Three-index conditions on a few orbitals: malonaldehyde enol (C₃H₄O₂) with C1–C2 at 2.3 Å, (8e, 8o)

The model geometry is planar Cs, with these bond lengths in Å: C1–O1 1.31; C1–C2 1.36; C2–C3 1.43; C3–O2 1.23; O1–H1 1.00; C1–H2 1.09; C2–H3 1.07; C3–H4 1.10. Angles: O1–C1–C2 124°, C3–C2–C1 120°, O2–C3–C2 124°, H2–C1–C2 122°, H3–C2–C1 121°, H1–O1–C1 107°, H4–C3–C2 116°. Dihedrals: O1–C1–C2–C3 0°, O2–C3–C2–C1 0°, H1–O1–C1–C2 0°. From there C1–C2 is set to 2.3 Å, the pieces moving rigidly. H is the Coulomb Hamiltonian of 8 electrons in the 8 natural orbitals of a ¹A′ CASSCF/6-31G solution, with 15 inner orbitals (14 a′, 1 a″) kept full. This finite model is defined by its integrals in double precision, and its lower bounds say nothing about the continuum.

Orbitals (Cs labels; main atomic weights):
1 (a′): σ(C1–H2); H2 1s 42%, C1 2p 31%
2 (a″): π(C3–O2); O2 2p 50%, C3 2p 42%
3 (a′): σ(C1–C2); C2 2p 38%, C1 2p 34%
4 (a″): π(C1–C2); C2 2p 45%, C1 2p 37%
5 (a″): π*(C1–O1, C1–C2); C1 2p 52%, C2 2p 31%
6 (a′): σ*(C1–C2); C2 2p 35%, C1 2p 29%, C1 2s 16%
7 (a″): π*(C2–C3, C3–O2); C3 2p 55%, O2 2p 28%
8 (a′): σ*(C1–H2); H2 1s 54%, C1 2p 28%

The determinant Φ with occupations |22220000⟩ lies at −265.1863 hartree. E is H's lowest singlet eigenvalue, in millihartree (mEh) from there, and −E will be called the correlation energy. On which orbitals must T1 and T2′ be imposed to mend the DQG lower bound?

Energy bounds are rounded outwards (lower ones down, upper ones up). The gaps and percentages that follow come from the printed numbers.

⟨H⟩ is linear in the one- and two-electron density matrices (the moments), so its minimum under conditions that every state obeys is a lower bound, here certified in interval arithmetic. The minimizing moments are called the optimum. With annihilators a, occupations n = a†a and their total N, ⟨B†B⟩ ≥ 0 for any linear combination B of monomials aa (D), a†a† (Q) or a†a (G). For aaa (T1) or a†aa (T2), the three-electron terms cancel in ⟨B†B + BB†⟩ ≥ 0. T2′ is ⟨B†B + CC†⟩ ≥ 0, where C is of type a†aa and B adds single annihilators to it. The moments are spin-invariant, and obey the sum rules ⟨X(N − 8)⟩ = ⟨XS_z⟩ = 0 for X = 1 or a†a.

Full CI (900 ¹A′ functions) gives a state Ψ with the leading weights |22220000⟩ 0.630, |22202000⟩ 0.172, |22111100⟩ 0.056, |22020200⟩ 0.038, |22002200⟩ 0.022, |21211010⟩ 0.022 and occupations 1.979, 1.908, 1.798, 1.490, 0.510, 0.206, 0.090, 0.020. Ψ proves E ≤ −229.929 and is numerically exact, so a lower bound's gap to that is its own slack. DQG gives E ≥ −250.6 in 0.2 s, a gap of 20.671 mEh, or 9.0% of the correlation energy.

Restricted to k orbitals, T1 and T2′ are matrices with one row for each operator, or k(2k² − k + 1) spin-adapted rows. The DQG optimum, with (uncertified) occupations 1.970, 1.902, 1.803, 1.508, 0.469, 0.225, 0.098, 0.026, violates them by over 10⁻⁵ on 23 of the 28 pairs, 56 of the 56 triples and 70 of the 70 quadruples of orbitals. An eigenvalue is the least value of a condition's mean square over B with coefficients of norm 1. Each line below adds the conditions on one of the most violated sets to DQG, or on all sets of a size at once, as separate matrices.
orbitals | rows | lowest eigenvalue | E ≥ | DQG gap closed
{3,4} | 14 | −0.0074 | −250.4 | 1.0%
{3,7} | 14 | −0.0064 | −250.6 | 0%
{3,4,6} | 48 | −0.014 | −249.23 | 6.6%
{4,5,7} | 48 | −0.013 | −249.48 | 5.4%
{3,4,7} | 48 | −0.012 | −250.1 | 2.4%
{3,4,5,6} | 116 | −0.021 | −248.45 | 10%
{2,4,5,7} | 116 | −0.021 | −245.51 | 25%
{2,3,6,7} | 116 | −0.018 | −249.54 | 5.1%
{3,5,6,7} | 116 | −0.017 | −249.00 | 7.7%
all pairs | 392 | – | −249.72 | 4.3%
all triples | 2688 | – | −246.52 | 20%
all quadruples | 8120 | – | −240.33 | 50%

Now grow the best of those quadruples, 2 [π(C3–O2)], 4 [π(C1–C2)], 5 [π*(C1–O1, C1–C2)] and 7 [π*(C2–C3, C3–O2)], by adding each time the orbital that exposes the lowest eigenvalue. The DQG optimum violates T1 on the set. For B = a₇↑a₄↑a₂↑ (braces are anticommutators), {B†, B} = n₂↑n₄↑n₇↑ + (1−n₂↑)(1−n₄↑)(1−n₇↑) = 1 − n₂↑ − n₄↑ − n₇↑ + n₂↑n₄↑ + n₂↑n₇↑ + n₄↑n₇↑ has the mean 0.001 in Ψ, but −0.011 in that optimum.
The DQG optimum violates T2′ on the set. For B = a†₇↓a₇↑a₄↑, {B†, B} = n₄↑n₇↑(1−n₇↓) + (1−n₄↑)(1−n₇↑)n₇↓ = n₇↓ + n₄↑n₇↑ − n₄↑n₇↓ − n₇↑n₇↓ has the mean 0.008 in Ψ, but −0.004 in that optimum. With 116 rows on {2,4,5,7} (0.3 s), E ≥ −245.51: 25% of the DQG gap is closed.

Adding orbital 1, 3, 6 or 8 would expose an eigenvalue of −0.0073, −0.013, −0.011 or −0.0048, so 3 [σ(C1–C2)] is next. The previous optimum violates T1 on the enlarged set. Take B₁ = a₇↓a₄↑a₃↑, B₂ = a₅↑a₄↓a₃↑, B₃ = a₅↑a₄↑a₃↓ and B₄ = a₅↓a₄↑a₃↑.
rounded mean of | Ψ | optimum
{B₁†, B₁} = n₃↑n₄↑n₇↓ + (1−n₃↑)(1−n₄↑)(1−n₇↓) = 1 − n₃↑ − n₄↑ − n₇↓ + n₃↑n₄↑ + n₃↑n₇↓ + n₄↑n₇↓ | 0.0547 | 0.0401
{B₂†, B₂} = n₃↑n₄↓n₅↑ + (1−n₃↑)(1−n₄↓)(1−n₅↑) | 0.0364 | 0.0387
{B₃†, B₃} = n₃↓n₄↑n₅↑ + (1−n₃↓)(1−n₄↑)(1−n₅↑) | 0.0454 | 0.0306
{B₄†, B₄} = n₃↑n₄↑n₅↓ + (1−n₃↑)(1−n₄↑)(1−n₅↓) | 0.0094 | 0.0042
{B₁†, B₂} = [n₃↑ + (1−n₃↑)]a†₄↑a†₇↓a₅↑a₄↓ = a†₄↑a†₇↓a₅↑a₄↓ | −0.0027 | −0.0033
{B₁†, B₃} = [n₄↑ + (1−n₄↑)]a†₃↑a†₇↓a₅↑a₃↓ = a†₃↑a†₇↓a₅↑a₃↓ | 0.0010 | 0.0028
{B₁†, B₄} = [n₃↑n₄↑ − (1−n₃↑)(1−n₄↑)]a†₇↓a₅↓ = −(1 − n₃↑ − n₄↑)a†₇↓a₅↓ | −0.0083 | −0.0076
{B₂†, B₃} = [n₅↑ + (1−n₅↑)]a†₃↑a†₄↓a₄↑a₃↓ = a†₃↑a†₄↓a₄↑a₃↓ | −0.0298 | −0.0272
{B₂†, B₄} = [n₃↑ + (1−n₃↑)]a†₄↓a†₅↑a₅↓a₄↑ = a†₄↓a†₅↑a₅↓a₄↑ | 0.0062 | −0.0007
{B₃†, B₄} = [n₄↑ + (1−n₄↑)]a†₃↓a†₅↑a₅↓a₃↑ = a†₃↓a†₅↑a₅↓a₃↑ | −0.0028 | 0.0073
For B = B₁ − B₂ − 2B₃ + 4B₄, the last column gives ⟨B†B + BB†⟩ = 0.0401 + 0.0387 + 4×0.0306 + 16×0.0042 + 2×0.0033 − 4×0.0028 − 8×0.0076 − 4×0.0272 + 8×0.0007 − 16×0.0073 = −0.0170, against 0.2341 in Ψ.
The previous optimum violates T2′ on the enlarged set. For B = a†₃↓a₄↑a₃↑, {B†, B} = n₃↑(1−n₃↓)n₄↑ + (1−n₃↑)n₃↓(1−n₄↑) = n₃↓ − n₃↑n₃↓ + n₃↑n₄↑ − n₃↓n₄↑ has the mean 0.0040 in Ψ, but −0.0018 in that optimum. With 230 rows on {2,3,4,5,7} (0.4 s), E ≥ −244.51: 29% of the DQG gap is closed.

Adding orbital 1, 6 or 8 would expose an eigenvalue of −0.011, −0.032 or −0.0070, so 6 [σ*(C1–C2)] is next. The previous optimum violates T1 on the enlarged set. Take B₁ = a₅↑a₃↓a₃↑ and B₂ = a₆↑a₄↓a₃↑.
rounded mean of | Ψ | optimum
{B₁†, B₁} = n₃↑n₃↓n₅↑ + (1−n₃↑)(1−n₃↓)(1−n₅↑) = 1 − n₃↑ − n₃↓ − n₅↑ + n₃↑n₃↓ + n₃↑n₅↑ + n₃↓n₅↑ | 0.237 | 0.246
{B₂†, B₂} = n₃↑n₄↓n₆↑ + (1−n₃↑)(1−n₄↓)(1−n₆↑) | 0.034 | 0.012
{B₁†, B₂} = [n₃↑ + (1−n₃↑)]a†₃↓a†₅↑a₆↑a₄↓ = a†₃↓a†₅↑a₆↑a₄↓ | −0.081 | −0.070
In the last column the cross term's size exceeds the Cauchy–Schwarz limit √(0.246×0.012) = 0.054. For B = B₁ + 3B₂, ⟨B†B + BB†⟩ = 0.246 + 9×0.012 − 6×0.070 = −0.066, against 0.057 in Ψ.
The previous optimum violates T2′ on the enlarged set. Take B₁ = a†₄↓a₃↓a₃↑ and B₂ = a†₅↑a₆↑a₃↑.
rounded mean of | Ψ | optimum
{B₁†, B₁} = n₃↑n₃↓(1−n₄↓) + (1−n₃↑)(1−n₃↓)n₄↓ = n₄↓ + n₃↑n₃↓ − n₃↑n₄↓ − n₃↓n₄↓ | 0.238 | 0.251
{B₂†, B₂} = n₃↑(1−n₅↑)n₆↑ + (1−n₃↑)n₅↑(1−n₆↑) | 0.036 | 0.013
{B₁†, B₂} = [n₃↑ + (1−n₃↑)]a†₃↓a†₅↑a₆↑a₄↓ = a†₃↓a†₅↑a₆↑a₄↓ | −0.081 | −0.070
In the last column the cross term's size exceeds the Cauchy–Schwarz limit √(0.251×0.013) = 0.057. For B = B₁ + 3B₂, ⟨B†B + BB†⟩ = 0.251 + 9×0.013 − 6×0.070 = −0.052, against 0.076 in Ψ. With 402 rows on {2,3,4,5,6,7} (0.8 s), E ≥ −239.83: 52% of the DQG gap is closed.

Adding orbital 1 or 8 would expose an eigenvalue of −0.016 or −0.012, so 1 [σ(C1–H2)] is next. With 644 rows on {1,2,3,4,5,6,7} (1.6 s), E ≥ −237.18: 65% of the DQG gap is closed.

Orbital 8 [σ*(C1–H2)] comes last. With 968 rows on {1,2,3,4,5,6,7,8} (5.7 s), E ≥ −231.794: 91% of the DQG gap is closed, and 1.865 mEh (0.81% of the correlation energy) is left.

Leaving one orbital out loses part of the full gain, from DQG to T1 and T2′ on all orbitals:
orbital | occupation in Ψ | E ≥ | share of the full gain lost
1 [σ(C1–H2)] | 1.979 | −238.74 | 37%
2 [π(C3–O2)] | 1.908 | −237.68 | 31%
3 [σ(C1–C2)] | 1.798 | −239.78 | 42%
4 [π(C1–C2)] | 1.490 | −242.66 | 58%
5 [π*(C1–O1, C1–C2)] | 0.510 | −242.26 | 56%
6 [σ*(C1–C2)] | 0.206 | −240.36 | 46%
7 [π*(C2–C3, C3–O2)] | 0.090 | −238.11 | 34%
8 [σ*(C1–H2)] | 0.020 | −237.18 | 29%

So 6 of the 8 orbitals, with 42% of the rows, bring 57% of what all 8 gain.